Ising model on the compressed body-centred tetragonal lattice, with J₁, J₂, J₃, J₄, J₆′ and h

The infinite compressed body-centred tetragonal lattice consists of the integer points (x, y, z) with all three coordinates even or all odd, with metric R² = 2x² + 2y² + z². Each site has a spin σ = ±1, and H = Σ J σᵢσⱼ − Σ h σᵢ, counting each pair once, with couplings labelled by symmetry class.

class | R² | example | pairs per site
1 | 4 | (0,0,0) to (0,0,2) | 1
2 | 5 | (0,0,0) to (1,1,1) | 4
3 | 8 | (0,0,0) to (2,0,0) | 2
4 | 12 | (0,0,0) to (2,0,2) | 4
6′ | 16 | (0,0,0) to (0,0,4), Δz = ±4 | 1

Bound the ground-state energy per site, E₀, for (J₁, J₂, J₃, J₄, J₆′, h) = (3, −1, −1, 1, 2, 8), (3, 1, 1, 1, 1, 23), (20, −13, 10, 15, 21, 32), (5, −5, 3, 5, 4, 39), (5, −4, 2, 1, 2, 6) and (3, −1, 1, 2, −3, 17).

With spatial averages M = ⟨σ⟩ and C = ⟨σᵢσⱼ⟩, the energy per site is E = J₁C₁ + 4J₂C₂ + 2J₃C₃ + 4J₄C₄ + J₆′C₆′ − hM. An inequality that holds in every state of a small cluster can be averaged over all the cluster's symmetry images. That makes it a linear constraint on these moments in any configuration, periodic or not. Below, a, b, c, … are the values on a cluster's sites, in order, and brackets give the classes of their pairs. Each step adds a constraint that the last optimum violates, and minimizes E again. The steps were picked from a wider search, with the final certificate known.

For (3, −1, −1, 1, 2, 8), E = −8M + 3C₁ − 4C₂ − 2C₃ + 4C₄ + 2C₆′. Term by term, E ≥ −23 at the moments (M, C₁, C₂, C₃, C₄, C₆′) = (1, −1, 1, 1, −1, −1).
On the pair a (0,0,0), b (2,0,2) [in class 4], L₁ = ⟨(1−a)(1−b)⟩ = 1 − 2M + C₄ ≥ 0. It was −2 at the last optimum; now linear programming gives E ≥ −15 at (1, −1, 1, 1, 1, −1).
On (0,0,0), (0,0,4) [in class 6′], L₂ = ⟨(1−a)(1−b)⟩ = 1 − 2M + C₆′ ≥ 0. It was −2, but (0, −1, 1, 1, −1, −1) still reaches −15.
On the triangle a (0,0,0), b (1,1,1), c (2,0,2) [ab, bc in class 2; ac in 4], ⟨(a−b+c)²⟩ = 3 − 4C₂ + 2C₄ ≥ 1, as the sum is odd, so L₃ = 1 − 2C₂ + C₄ ≥ 0. It was −2; now E ≥ −11 at (1, −1, 1, 1, 1, 1).
On (0,0,0), (0,0,2) [in class 1], L₄ = ⟨(1−a)(1−b)⟩ = 1 − 2M + C₁ ≥ 0. It was −2, but (0, −1, 0, 1, −1, −1) still reaches −11.
On (0,0,−2), (0,0,0), (0,0,2) [ab, bc in 1; ac in 6′], (a+b+c)² ≥ 1 gives L₅ = 1 + 2C₁ + C₆′ ≥ 0. It was −2; now E ≥ −9 at (1/3, −1/3, 1/3, 1, −1/3, −1/3).
The certificate is E + 9 = 2L₁ + L₂ + 2L₃ + L₄ + L₅ + 2(1 − C₃), in which no term is negative. From above, a search of periodic cells suggests σ = −1 only where z ≡ 0, 1 mod 6 (6-site cell). Per cell 4 of 6, 8 of 24, 0 of 12, 16 of 24 and 4 of 6 pairs are antiparallel, which matches the optimum, so E₀ = −9.
Relative to the ordering energy (a uniformly random configuration’s energy minus this one’s), 9, the gap went 156%, 67%, 67%, 22%, 22%, 0, and dropping one constraint reopens it to 15% (L₁), 11% (L₂), 33% (L₃), 22% (L₄) or 22% (L₅). For general couplings the multipliers are 2J₂ + 4J₄ on L₁, (4J₆′ + h − 2J₁ − 4J₂ − 8J₄)/6 on L₂, −2J₂ on L₃, (J₁ − 4J₂ − 8J₄ − 2J₆′ + h)/3 on L₄, (2J₁ + 4J₂ + 8J₄ + 2J₆′ − h)/6 on L₅ and −2J₃ on (1 − C₃). Varying h alone, the proof holds for 5 ≤ h ≤ 14. Above 14 the structure is beaten by σ = +1 everywhere, with moments (1, 1, 1, 1, 1, 1).

For (3, 1, 1, 1, 1, 23), E = −23M + 3C₁ + 4C₂ + 2C₃ + 4C₄ + C₆′. With L₁ to L₅, E ≥ −21 at (1, 1, −1, −1, 1, 1).
On (0,0,0), (1,1,1) [in class 2], L₆ = ⟨(1−a)(1−b)⟩ = 1 − 2M + C₂ ≥ 0. It was −2; now E ≥ −41/3 at (1/3, −1/3, −1/3, −1, −1/3, −1/3).
On (0,0,0), (2,0,0), (1,1,1) [ac, bc in 2; ab in 3], (a+b+c)² ≥ 1 gives L₇ = 1 + 2C₂ + C₃ ≥ 0. It was −2/3; now E ≥ −27/2 at (1/2, 0, 0, −1, 0, 0).
On (0,0,0), (2,0,0) [in class 3], L₈ = ⟨(1−a)(1−b)⟩ = 1 − 2M + C₃ ≥ 0. It was −1; now E ≥ −37/3 at (1/3, −1/3, −1/3, −1/3, −1/3, −1/3).
On the tetrahedron a (0,0,0), b (2,0,0), c (1,−1,1), d (1,1,1) [ac, ad, bc, bd in 2; ab, cd in 3], ⟨(a+b+c+d−1)²⟩ = 5 − 8M + 8C₂ + 4C₃ ≥ 1, so L₉ = 1 − 2M + 2C₂ + C₃ ≥ 0. It was −2/3; now E ≥ −23/2 at (1/2, 0, 0, 0, 0, 0).
On a (0,0,0), b (2,0,0), c (1,−1,1), d (1,1,1), e (0,0,2) [ae in 1; ac, ad, bc, bd, ce, de in 2; ab, cd in 3; be in 4], ⟨(a+b+c+d+e−2)²⟩ = 9 − 20M + 2C₁ + 12C₂ + 4C₃ + 2C₄ ≥ 1, so L₁₀ = 4 − 10M + C₁ + 6C₂ + 2C₃ + C₄ ≥ 0. It was −1; now E ≥ −11 at (3/5, 1/5, 1/5, 1/5, 1/5, 1/5).
On the octahedron a (0,0,0), b (2,0,0), c (1,−1,1), d (1,1,1), e (0,0,2), f (2,0,2) [ae, bf in 1; ac, ad, bc, bd, ce, cf, de, df in 2; ab, cd, ef in 3; af, be in 4], ⟨(a+b+c+d+e+f−3)²⟩ = 15 − 36M + 4C₁ + 16C₂ + 6C₃ + 4C₄ ≥ 1, so L₁₁ = 7 − 18M + 2C₁ + 8C₂ + 3C₃ + 2C₄ ≥ 0. It was −4/5; now E ≥ −32/3 at (2/3, 1/3, 1/3, 1/3, 1/3, 1/3).
The certificate is E + 32/3 = (19/6)L₁ + L₂ + (13/6)L₄ + (2/3)L₆ + (3/4)L₈ + (5/12)L₁₁. Take σ = −1 only where 3x + 3y + 2z ≡ 0 mod 12 (6-site cell). Per cell 2 of 6, 8 of 24, 4 of 12, 8 of 24 and 2 of 6 pairs are antiparallel, which matches the optimum, so E₀ = −32/3.
Relative to the ordering energy, 32/3, the gap went 97%, 28%, 27%, 16%, 7.8%, 3.1%, 0, and dropping one constraint reopens it to 18% (L₁), 13% (L₂), 41% (L₄), 3.1% (L₆), 9.4% (L₈) or 3.1% (L₁₁). As C₄ = 1/3 + (2/3)L₁ − (1/3)L₄ − (4/3)L₆ − (1/2)L₈ + (1/6)L₁₁, any configuration within ε of E₀ has 1/3 − 2ε ≤ C₄ ≤ 1/3 + (2/5)ε.

For (20, −13, 10, 15, 21, 32), E = −32M + 20C₁ − 52C₂ + 20C₃ + 60C₄ + 21C₆′. With L₁ to L₁₁, E ≥ −101 at (0, 0, 0, −1, −1, −1).
On (0,0,0), (2,0,0), (0,0,2) [ac in 1; ab in 3; bc in 4], (a+b+c)² ≥ 1 gives L₁₂ = 1 + C₁ + C₃ + C₄ ≥ 0. It was −1; now E ≥ −81 at (0, 0, 0, 0, −1, −1).
On (0,0,−2), (2,0,0), (0,0,2) [ab, bc in 4; ac in 6′], (a+b+c)² ≥ 1 gives L₁₃ = 1 + 2C₄ + C₆′ ≥ 0. It was −2; now E ≥ −205/3 at (1/3, −1/3, 1/3, −1/3, −1/3, −1/3).
On the rectangle a (0,0,0), b (2,0,0), c (0,0,2), d (2,0,2) [ac, bd in 1; ab, cd in 3; ad, bc in 4], ⟨(a+b+c+d−1)²⟩ = 5 − 8M + 4C₁ + 4C₃ + 4C₄ ≥ 1, so L₁₄ = 1 − 2M + C₁ + C₃ + C₄ ≥ 0. It was −2/3; now E ≥ −67 at (0, 0, 1/2, −1, 0, −1).
On the sites of L₁₁, ⟨(a+b−c−d+e+f−1)²⟩ = 7 − 4M + 4C₁ − 16C₂ + 6C₃ + 4C₄ ≥ 1, so L₁₅ = 3 − 2M + 2C₁ − 8C₂ + 3C₃ + 2C₄ ≥ 0. It was −4; now E ≥ −51 at (1/4, −1/2, 1/4, 1/2, −1/2, 0).
On a (0,0,−2), b (0,0,0), c (2,0,0), d (0,0,2) [ab, bd in 1; bc in 3; ac, cd in 4; ad in 6′], ⟨(a+b+c+d−1)²⟩ = 5 − 8M + 4C₁ + 2C₃ + 4C₄ + 2C₆′ ≥ 1, so L₁₆ = 2 − 4M + 2C₁ + C₃ + 2C₄ + C₆′ ≥ 0. It was −1/2; now E ≥ −243/5 at (1/5, −1/5, 1/5, 1/5, −3/5, 1/5).
The certificate is E + 243/5 = (4/5)L₁ + (34/5)L₃ + (81/5)L₁₃ + (4/5)L₁₄ + (24/5)L₁₅ + (24/5)L₁₆. Take σ = −1 only where 5x + 5y + 2z ≡ 0, 2, 4, 12 mod 20 (10-site cell). Per cell 6 of 10, 16 of 40, 8 of 20, 32 of 40 and 4 of 10 pairs are antiparallel, which matches the optimum, so E₀ = −243/5.
Relative to the ordering energy, 243/5, the gap went 108%, 67%, 41%, 38%, 4.9%, 0, and dropping one constraint reopens it to 0.82% (L₁), 7.0% (L₃), 67% (L₁₃), 0.37% (L₁₄), 38% (L₁₅) or 4.9% (L₁₆). The simpler choice of σ = −1 only where x + y − 2z ≡ 0, 2, 4 mod 7 (7-site cell) has moments (1/7, −1/7, 3/7, 3/7, −1/7, −5/7), so the certificate's nonzero terms are L₁ = 4/7, L₁₄ = 6/7 and L₁₆ = 4/7, and it lies (4/5)·(4/7) + (4/5)·(6/7) + (24/5)·(4/7) = 136/35 above the lower bound.

For (5, −5, 3, 5, 4, 39), E = −39M + 5C₁ − 20C₂ + 6C₃ + 20C₄ + 4C₆′. With L₁ to L₁₆, E ≥ −129/5 at (2/5, −1/5, 2/5, 3/5, −1/5, −1/5).
On a (0,0,−2), b (1,−1,−1), c (0,0,0), d (2,0,0), e (1,1,1), f (0,0,2), add these lines, whose means follow the arrows:
  −(a + c + d + f) → −4M
  ac + cf → 2C₁
  −(ab + bc + bd + ce + de + ef) → −6C₂
  cd → C₃
  ad + be + df → 3C₄
Over 2⁶ states the least sum is −4, so L₁₇ = 4 − 4M + 2C₁ − 6C₂ + C₃ + 3C₄ ≥ 0. It was −2/5; now E ≥ −77/3 at (1/3, 0, 1/3, 1/3, −1/3, −1/3).
The certificate is E + 77/3 = (38/3)L₁ + (43/12)L₂ + 2L₃ + (7/4)L₁₅ + (5/12)L₁₆ + (1/3)L₁₇. Take σ = −1 only where 3x + 3y + z ≡ 0, 1, 2, 7 mod 12 (12-site cell). Per cell 6 of 12, 16 of 48, 8 of 24, 32 of 48 and 8 of 12 pairs are antiparallel, which matches the optimum, so E₀ = −77/3.
Relative to the ordering energy, 77/3, the gap went 0.52%, 0, and dropping one constraint reopens it to 25% (L₁), 25% (L₂), 2.3% (L₃), 9.1% (L₁₅) or 0.52% (L₁₇). Dropping just L₁₆ costs nothing. For general couplings the multipliers are (2J₂ + 4J₃ + 4J₄ + h − 3J₁ − 2J₆′)/3 on L₁, (8J₆′ + 2h − 3J₁ − 8J₂ − 4J₃ − 16J₄)/12 on L₂, (8J₄ + 2J₆′ − J₁ − h)/2 on L₃, (4J₃ − J₁)/4 on L₁₅, (3J₁ + 8J₂ + 4J₃ + 16J₄ + 4J₆′ − 2h)/12 on L₁₆ and (3J₁ − 4J₂ − 8J₃ − 8J₄ − 2J₆′ + h)/6 on L₁₇. Varying h alone, the proof holds for 37 ≤ h ≤ 83/2. Above 83/2 the structure is beaten by σ = +1 everywhere, with moments (1, 1, 1, 1, 1, 1).

For (5, −4, 2, 1, 2, 6), E = −6M + 5C₁ − 16C₂ + 4C₃ + 4C₄ + 2C₆′. With L₁ to L₁₇, E ≥ −10 at (0, 0, 1, 1, 1, −1).
On (0,0,0), (1,1,1), (0,0,2) [ac in 1; ab, bc in 2], (a−b+c)² ≥ 1 gives L₁₈ = 1 + C₁ − 2C₂ ≥ 0. It was −1; now E ≥ −35/4 at (1/4, −1/4, 3/8, 1/2, −1/4, −1/2).
On a (1,−1,−1), b (1,1,−1), c (0,0,0), d (2,0,0), e (1,−1,1), f (1,1,1), g (0,0,2), k (2,0,2), add:
  −2(a + b + g + k) → −8M
  2(ae + bf + cg + dk) → 8C₁
  −2(ac + ad + bc + bd + eg + ek + fg + fk) − 3(ce + cf + de + df) → −28C₂
  2(ab + cd + ef + gk) → 8C₃
  2(af + be + ck + dg) → 8C₄
Over 2⁸ states the least sum is −12, so L₁₉ = 3 − 2M + 2C₁ − 7C₂ + 2C₃ + 2C₄ ≥ 0. It was −1/8; now E ≥ −61/7 at (1/7, −1/7, 3/7, 3/7, −1/7, −5/7).
The certificate is E + 61/7 = (11/7)L₂ + (2/7)L₃ + (3/7)L₁₃ + (8/7)L₁₅ + (15/7)L₁₈ + (2/7)L₁₉. Take σ = −1 only where x + y − 2z ≡ 0, 2, 4 mod 7 (7-site cell). Per cell 4 of 7, 8 of 28, 4 of 14, 16 of 28 and 6 of 7 pairs are antiparallel, which matches the optimum, so E₀ = −61/7.
Relative to the ordering energy, 61/7, the gap went 15%, 0.41%, 0, and dropping one constraint reopens it to 26% (L₂), 3.3% (L₃), 3.3% (L₁₅), 15% (L₁₈) or 0.41% (L₁₉). Dropping just L₁₃ costs nothing. The simpler choice of σ = +1 everywhere has moments (1, 1, 1, 1, 1, 1), so the certificate's nonzero term is L₁₃ = 4, and it lies (3/7)·4 = 12/7 above the lower bound.

For (3, −1, 1, 2, −3, 17), E = −17M + 3C₁ − 4C₂ + 2C₃ + 8C₄ − 3C₆′. With L₁ to L₁₉, E ≥ −101/8 at (3/8, −1/4, 1/4, 1/4, −1/4, 1).
On a (0,0,−2), b (2,0,−2), c (1,−1,−1), d (1,1,−1), e (0,0,0), f (2,0,0), g (1,−1,1), k (1,1,1), l (0,0,2), m (2,0,2), add:
  −3(a + b + l + m) − 5(e + f) → −22M
  2(ae + bf + el + fm) + cg + dk → 10C₁
  −(ac + ad + bc + bd + gl + gm + kl + km) − 2(ce + cf + de + df + eg + ek + fg + fk) → −24C₂
  3ef + ab + cd + gk + lm → 7C₃
  2(af + be + ck + dg + em + fl) → 12C₄
Over 2¹⁰ states the least sum is −17, so L₂₀ = 17 − 22M + 10C₁ − 24C₂ + 7C₃ + 12C₄ ≥ 0. It was −1; now E ≥ −25/2 at (1/2, 0, 1/4, 0, 0, 1).
The certificate is E + 25/2 = (11/2)L₁ + (3/4)L₄ + (3/4)L₁₄ + (1/8)L₁₅ + (1/8)L₂₀ + 3(1 − C₆′). Take σ = −1 only at (0,0,0), with periods (1,1,1), (−1,−1,3), (−2,2,2) (4-site cell). Per cell 2 of 4, 6 of 16, 4 of 8, 8 of 16 and 0 of 4 pairs are antiparallel, which matches the optimum, so E₀ = −25/2.
Relative to the ordering energy, 25/2, the gap went 1.0%, 0, and dropping one constraint reopens it to 34% (L₁), 2.7% (L₄), 3.1% (L₁₄) or 1.0% (L₂₀). Dropping just L₁₅ costs nothing. As C₁ = −2L₁ − (1/2)L₄ + (1/2)L₁₄ − (3/4)L₁₅ + (1/4)L₂₀, any configuration within ε of E₀ has −6ε ≤ C₁ ≤ 2ε.

The searches whose results were kept took 2 s.